Testing the textbook uncertainty estimate for a three-term power-law potential on the half-line

(a) A particle on the half-line x > 0, with ψ(0) = 0, has H = −d²/dx² + V with V = x⁴ + x/4 − 10/x (ħ²/2m = 1). E₀ is its lowest energy. The kinetic energy here is at least (9/4)/⟨x²⟩. Let C be the minimum over s > 0 of F = 9/(4s²) + V(s). Prove or refute the claim E₀ ≥ C.
(b) As in (a), with V = 2x⁴ + x/4 − 10/x.
(c) As in (a), with V = 4x⁴ + x/4 − 10/x.

Bounds are rounded outwards (lower ones down, upper ones up), and energy variances are rounded up. Gaps and percentages come from the rounded numbers as printed.

(a) Writing ψ = xf(x) makes f a radial function in 3 dimensions, with ∇²f = f″ + 2f′/x and weight x².

Jensen's inequality would settle it if V were convex in x², but x/4 and −10/x are concave in it. Here F = s⁴ + s/4 − 10/s + 9/(4s²), and
  s²(F + 11) = s⁶ + s³/4 + 11s² − 10s + 9/4 = (s − 1/2)²(s⁴ + s³ + 3s²/4 + 3s/4 + 71/48) + (121/12)(s − 19/44)² ≥ 0
while F(1/2) = 1/16 + 1/8 − 20 + 9 = −173/16 = −10.8125. So C is at most that, and at least −11.

The state f = e^(−ax) has ⟨xⁿ⁺¹⟩/⟨xⁿ⟩ = (n + 3)/(2a), and kinetic energy a². So ⟨H⟩ = a² + 45/(2a⁴) + 3/(8a) − 10a, which has a minimum near a = 5.02, and a = 5 gives E₀ ≤ 25 + 9/250 + 3/40 − 50 = −24889/1000 = −24.889. That is less than C, so the claim is false.

A valid lower bound. Let E₁ be the next level. The Coulomb potential V₀ = −12/x has levels eₙ = −36/(n + 1)². Since
  x(V − V₀ − 5/2) = x⁵ + x²/4 − 5x/2 + 2 = (x − 1)²(x³ + 5x²/4 + 3x/2 + 2) + 3x⁴/4 ≥ 0
min–max gives E₁ ≥ −9 + 5/2 = −13/2. If E₁ ≥ ρ, then (H − E₀)(H − ρ) ≥ 0, so a state of mean energy η < ρ and variance σ² gives Temple's bounds η − σ²/(ρ − η) ≤ E₀ ≤ η.

For f = φ = e^(−5x), (H + 25)f = (x⁴ + x/4)φ. Averaging over the normalized φ², ⟨xⁿ⁺¹⟩/⟨xⁿ⟩ = (n + 3)/10, so ⟨x⟩ = 3/10, ⟨x²⟩ = 3/25, ⟨x⁴⟩ = 9/250, ⟨x⁵⟩ = 63/2500 and ⟨x⁸⟩ = 567/31250. Then
  (f, (H + 25)f) = ⟨x⁴ + x/4⟩ = 9/250 + 3/40 = 111/1000
  ‖(H + 25)f‖² = ⟨x⁸ + x⁵/2 + x²/16⟩ = 567/31250 + 63/5000 + 3/400 = 9561/250000
so η = −25 + 111/1000 = −24889/1000 and σ² = 9561/250000 − (111/1000)² < 0.026. Thus E₀ ≥ −24889/1000 − 0.026/(−13/2 + 24889/1000) > −24.89042.

So −24.89042 ≤ E₀ ≤ −24.88900, a gap of 0.0056% of the kinetic energy (25.2). Numerically (uncertified) E₀ ≈ −24.890229. On the same scale the lower bound misses it by 0.00076%, and the upper bounds −24.88900 and −24.88900 by 0.0049% and 0.0049%. C ≈ −10.959250 lies above the numerical E₀ by 55% of that scale.

(b) Jensen's inequality would settle it if V were convex in x², but x/4 and −10/x are concave in it. Here F = 2s⁴ + s/4 − 10/s + 9/(4s²), and
  s²(F + 11) = 2s⁶ + s³/4 + 11s² − 10s + 9/4 = s(s − 1/2)²(2s³ + 2s² + 3s/2 + 5/4) + (95/8)(s − 33/76)² + 27/2432 ≥ 0
while F(1/2) = 1/8 + 1/8 − 20 + 9 = −43/4 = −10.75. So C is at most that, and at least −11.

The state f = e^(−ax) has ⟨xⁿ⁺¹⟩/⟨xⁿ⟩ = (n + 3)/(2a), and kinetic energy a². So ⟨H⟩ = a² + 45/a⁴ + 3/(8a) − 10a, which has a minimum near a = 5.04, and a = 5 gives E₀ ≤ 25 + 9/125 + 3/40 − 50 = −24853/1000 = −24.853. That is less than C, so the claim is false.

A valid lower bound. For real W(x), integrating ‖f′ + Wf‖² by parts gives H = A†A + U, with A = d/dx + W and U = V + div W − W², where div W = W′ + 2W/x (it is enough to treat f that vanish near x = 0). As A†A ≥ 0, E₀ ≥ inf U, and a number lies under U if the difference can be written with no negative term. With W = a, U = 2x⁴ + x/4 − a² + (2a − 10)/x, and inf U is largest near a = 5.01. For W = 501/100,
  div W = 501/(50x) and W² = 251001/10000
  U = 2x⁴ + x/4 − 251001/10000 + 1/(50x)
  x(U + 4991/200) = 2x⁵ + x²/4 − 1451x/10000 + 1/50 = (x − 1/4)²(2x³ + 492x²/625 + 149x/625 + 8/25) + 133x⁴/625 + 151x³/5000 ≥ 0
so E₀ ≥ −4991/200 = −24.955.

So −24.955 ≤ E₀ ≤ −24.853, a gap of 0.40% of the kinetic energy (25.3). Numerically (uncertified) E₀ ≈ −24.8567. On the same scale the lower bound misses it by 0.39%, and the upper by 0.015%. C ≈ −10.9206 lies above the numerical E₀ by 55% of that scale.

(c) Jensen's inequality would settle it if V were convex in x², but x/4 and −10/x are concave in it. Here F = 4s⁴ + s/4 − 10/s + 9/(4s²), and
  s²(F + 11) = 4s⁶ + s³/4 + 11s² − 10s + 9/4 = (s − 1/2)²(4s⁴ + 4s³ + 3s² + 9s/4 + 239/96) + (961/96)(s − 25/62)² ≥ 0
while F(1/2) = 1/4 + 1/8 − 20 + 9 = −85/8 = −10.625. So C is at most that, and at least −11.

The state f = e^(−ax) has ⟨xⁿ⁺¹⟩/⟨xⁿ⟩ = (n + 3)/(2a), and kinetic energy a². So ⟨H⟩ = a² + 90/a⁴ + 3/(8a) − 10a, which has a minimum near a = 5.06, and a = 5 gives E₀ ≤ 25 + 18/125 + 3/40 − 50 = −24781/1000 = −24.781. That is less than C, so the claim is false.

A valid lower bound. With W = a, U = 4x⁴ + x/4 − a² + (2a − 10)/x, and inf U is largest near a = 5.01. For W = 251/50,
  div W = 251/(25x) and W² = 63001/2500
  U = 4x⁴ + x/4 − 63001/2500 + 1/(25x)
  x(U + 999/40) = 4x⁵ + x²/4 − 1127x/5000 + 1/25 = (x − 1/4)²(4x³ + 2x² + 3x/4 + 7/16) + (1/16)(x − 9/20)² + 109x/40000 ≥ 0
so E₀ ≥ −999/40 = −24.975.

So −24.975 ≤ E₀ ≤ −24.781, a gap of 0.76% of the kinetic energy (25.6). Numerically (uncertified) E₀ ≈ −24.7925. On the same scale the lower bound misses it by 0.71%, and the upper by 0.045%. C ≈ −10.8462 lies above the numerical E₀ by 54% of that scale.